Gap between bands 1 and 2 in the continuum model of graphene twisted by 1.1°, with a 20 meV bias

Write wave vectors in the basis of two unit moiré reciprocal vectors, the second 60° anticlockwise of the first, so that G has integer entries and K = (1/3, 1/3). In one valley and in meV, layer 1 has 330 σ·p + 10 with p = k + G + K, and layer 2 has 330 σ·p − 10 with p = k + G − K. Tunnelling from 2 to 1 is T = Σ (60 + 110 σ·n) exp(iq·r), over q = (−1/3, −1/3), (2/3, −1/3), (−1/3, 2/3), where n is q's direction turned anticlockwise by 90°. Number the bands in order as …, −1, 1, …, continuing from the bare cones. Bound Δ = min E₂(k) − max E₁(k).

Bounds, including those on ‖W‖ and |k| below, are rounded outwards (lower ones down, upper ones up). Percentages and bounds on Δ come from the printed numbers.

T is 60 times one sum of three phases on its diagonal, and 110 times two others off it, and the three sums' squared sizes add up to 9. So W, which is all of H but the kinetic term, has ‖W‖ ≤ 3√(60² + 110²) + 10 ≤ 386.

H has no lowest level, so a truncated matrix A gives no bound by itself. In the window |E| < 150, and for |k| ≤ 0.578, an omitted wave keeps a margin d = 330(|G ± K| − 0.578) − 386 − 150. If every d is positive, the omitted block of H − E has an inverse between ±1/d, even while W is being switched on. So by the Schur complement, with N states kept, bands 1 and 2 lie between levels N/2 + 1 and N/2 + 2 of A − R and the same levels of A + R, where R = Σ W|p⟩⟨p|W/d over the omitted states. A bound counts only if it falls inside the window. Where a coarse search puts the edges:

states | least d | E₁ at Γ, in A | certified | E₂ at (0, 1/12), in A | certified
24 | 330(√(7/3) − 0.578) − 536 ≈ −223 | 1.59 | no bound | 62.36 | no bound
48 | 330(√(13/3) − 0.578) − 536 ≈ −40 | 1.52 | no bound | 61.15 | no bound
108 | 330(√(25/3) − 0.578) − 536 ≈ 226 | 1.547 | [1.537, 1.558] | 61.093 | [61.083, 61.102]

In A, E₁ is too low with 48 states and too high with 24 states, and E₂ is too high with 24 or 48 states. Threefold rotations leave 1/3 of the zone, a polygon with corners Γ = (0, 0), M′ = (1/2, −1/2), M = (0, 1/2), K′ = (2/3, −1/3) and K = (1/3, 1/3).

k | bare cones | E₁ | E₂
Γ | 191, 191 | [1.5, 1.6] | [64.1, 64.2]
M′ | 95, 95 | [0.7, 0.8] | [117.3, 117.5]
K | 0, 191 | [0.1, 0.4] | [123.4, 123.9]
K′ | 0, 191 | [−0.2, 0.0] | [116.9, 117.3]

A is affine in k. On a triangle, the top Ritz value of A + R in the centre's states up to band 1 is convex, and so greatest at a corner. Six triangles give E₁ ≤ 30.2:

corners | top Ritz value there
Γ, M, (1/6, 1/6) | 25.6, 17.1, 5.3
Γ, (1/3, −1/6), K | 26.5, 15.0, 29.9
Γ, M′, (1/3, −1/6) | 27.0, 16.1, 4.1
(1/6, 1/6), M, K | 6.6, 8.5, 6.3
(1/3, −1/6), M′, K′ | 6.2, 8.0, 5.9
(1/3, −1/6), K′, K | 9.3, 15.1, 30.2

For E₂, add to A − R a large multiple of the projector on the centre's states up to band 1. By its rank, the least eigenvalue is still at most the level that bounds E₂. That is concave, and so least at a corner. Six triangles give E₂ ≥ 30.3:

corners | least eigenvalue there
Γ, M, (1/6, 1/6) | 31.3, 104.7, 81.7
Γ, (1/3, −1/6), K | 30.3, 66.0, 102.0
Γ, M′, (1/3, −1/6) | 31.6, 104.2, 81.0
(1/6, 1/6), M, K | 82.1, 109.0, 118.8
(1/3, −1/6), M′, K′ | 81.3, 108.4, 112.1
(1/3, −1/6), K′, K | 76.9, 100.7, 92.6

Conversely, E₁ ≥ 1.537 at Γ and E₂ ≤ 61.02 at about (0.005, 0.068), found by the bisection below, so Δ ≤ 59.483. The slack is the distance to that, as a share of its size. Now bisect the worst cell repeatedly, each half keeping its parent's bound if that is better.

triangles | max E₁ ≤ | min E₂ ≥ | Δ ≥ | slack | time
6 + 6 | 30.2 | 30.3 | 0.1 | 99.8% | 0.2 s
24 + 24 | 7.6 | 59.7 | 52.1 | 12% | 1.1 s
100 + 100 | 2.6 | 60.9 | 58.3 | 2.0% | 4.9 s
400 + 100 | 1.60 | 60.95 | 59.35 | 0.22% | 12 s

So 59.35 ≤ Δ ≤ 59.483 meV. Discarding the cells whose bounds rule them out puts the minimum within 0.088 of (0.005, 0.068), up to symmetry.